Counting the levels of ClNa²⁷⁺ under −200/9 at R = 1.5

An electron in ℝ³ has H = −½Δ − 17/r_A − 11/r_B in atomic units, with A and B fixed 1.5 apart. How many states, not counting spin, lie below E = −200/9?

Intervals for energies are rounded outwards (lower ends down, upper ends up). The percentage comes from the printed numbers.

The united atom, of charge 28, has n < 21/5 there, or 1 + 4 + 9 + 16 = 30 states. The classical phase space holds 14.5. None of this is a proof.

With ξ = (r_A+r_B)/1.5, η = (r_B−r_A)/1.5 and axial angular momentum ±m, 2r_Ar_B(H + 200/9) splits into
X = −∂(ξ²−1)∂ + m²/(ξ²−1) + 25(ξ²−1) − 42ξ and Y = −∂(1−η²)∂ + m²/(1−η²) + 25(1−η²) − 9η.
Its positive prefactor keeps the number of negative directions, so each pair of eigenvalues with αᵢ + βⱼ < 0 is one level under −200/9, whose united-atom name has l = j+m and n = i+l+1. On Laguerre and Legendre series X and Y are diagonal plus squares. Dropping all squares gives αᵢ ≥ 10(2i+m+1) − m²/4 − 55.44 and βⱼ ≥ l(l+1) − 9. Keeping the squares among the first N and L coefficients raises these floors, and setting the other coefficients to zero gives ceilings. That brackets the number of levels at each m:
N | L | m=0 | m=1 | m=2 | m≥3 | states | time
0 | 0 | 0–17 | 0–11 | 0–6 | 0–2 | 0–55 | 1 ms
2 | 3 | 5–15 | 2–8 | 1–3 | 0 | 11–37 | 4 ms
3 | 5 | 7–11 | 3–4 | 1 | 0 | 15–21 | 5 ms
4 | 7 | 8 | 3–4 | 1 | 0 | 16–18 | 6 ms
5 | 9 | 8 | 3 | 1 | 0 | 16 | 8 ms

Here are the eigenvalues, each certified to a unit in its last place, and the last β with which each α has a negative sum. All of them grow with m, so the first empty m ends the list.
m = 0: α = −35.9, −19.9, 0.4, …; β = 0.9, 16.8, 18.3, 27.6, 33.6, 43.4, …. −35.9 pairs up to 33.6 (1sσ to 5gσ); −19.9 pairs up to 18.3 (2sσ to 4dσ).
m = 1: α = −29.18, −10.74, …; β = 10.79, 23.72, 26.10, 34.45, …. −29.18 pairs up to 26.10 (2pπ to 4fπ).
m = 2: α = −22.2, −1.6, …; β = 20.7, 30.3, …. −22.2 pairs up to 20.7 (3dδ).
m = 3: α = −14.9, …; β = 30.5, …. No sum is negative.
That makes exactly 8 + 2×(3 + 1) = 16 states.

Compared with the united atom, 5gσ has sunk below −200/9 while 3sσ, 3pπ, 4sσ, 4pσ, 4pπ, 4dπ, 4dδ, 4fδ and 4fφ have risen above −200/9. The last level in is 3dδ, in [−23.164, −23.163], and the first out is 3pπ, in [−22.196, −22.195]. Phase space was 9.4% too low.

At R = 0.75, X's last terms become 6.25(ξ²−1) − 21ξ, and Y's 6.25(1−η²) − 4.5η.
m = 0: α = −20.9, −13.8, −3.1, 10.5, …; β = 0.4, 6.6, 9.4, 15.4, 23.3, …. −20.9 pairs up to 15.4 (1sσ to 4fσ); −13.8 pairs up to 9.4 (2sσ to 4dσ); −3.1 pairs up to 0.4 (3sσ).
m = 1: α = −19.1, −9.5, 2.9, …; β = 5.3, 10.2, 15.6, 23.4, …. −19.1 pairs up to 15.6 (2pπ to 4fπ); −9.5 pairs up to 5.3 (3pπ).
m = 2: α = −16.7, −5.2, …; β = 10.6, 16.2, 23.8, …. −16.7 pairs up to 16.2 (3dδ, 4fδ).
m = 3: α = −14.0, …; β = 17.2, …. No sum is negative.
That makes exactly 8 + 2×(4 + 2) = 20 states. From R = 1.5, the list gains 3pπ, 3sσ and 4fδ but loses 5gσ.

At R = 3, X's last terms become 100(ξ²−1) − 84ξ, and Y's 100(1−η²) − 18η.
m = 0: α = −67.5, −31.8, 8.2, …; β = 1.9, 36.0, 39.6, 69.2, …. −67.5 pairs up to 39.6 (1sσ to 3dσ); −31.8 pairs up to 1.9 (2sσ).
m = 1: α = −50.8, −12.8, …; β = 21.8, 53.8, …. −50.8 pairs up to 21.8 (2pπ).
m = 2: α = −33.9, …; β = 41.7, …. No sum is negative.
That makes exactly 4 + 2×(1) = 6 states. From R = 1.5, the list loses 3dδ, 3dπ, 3pσ, 4fπ, 4fσ, 4dσ and 5gσ.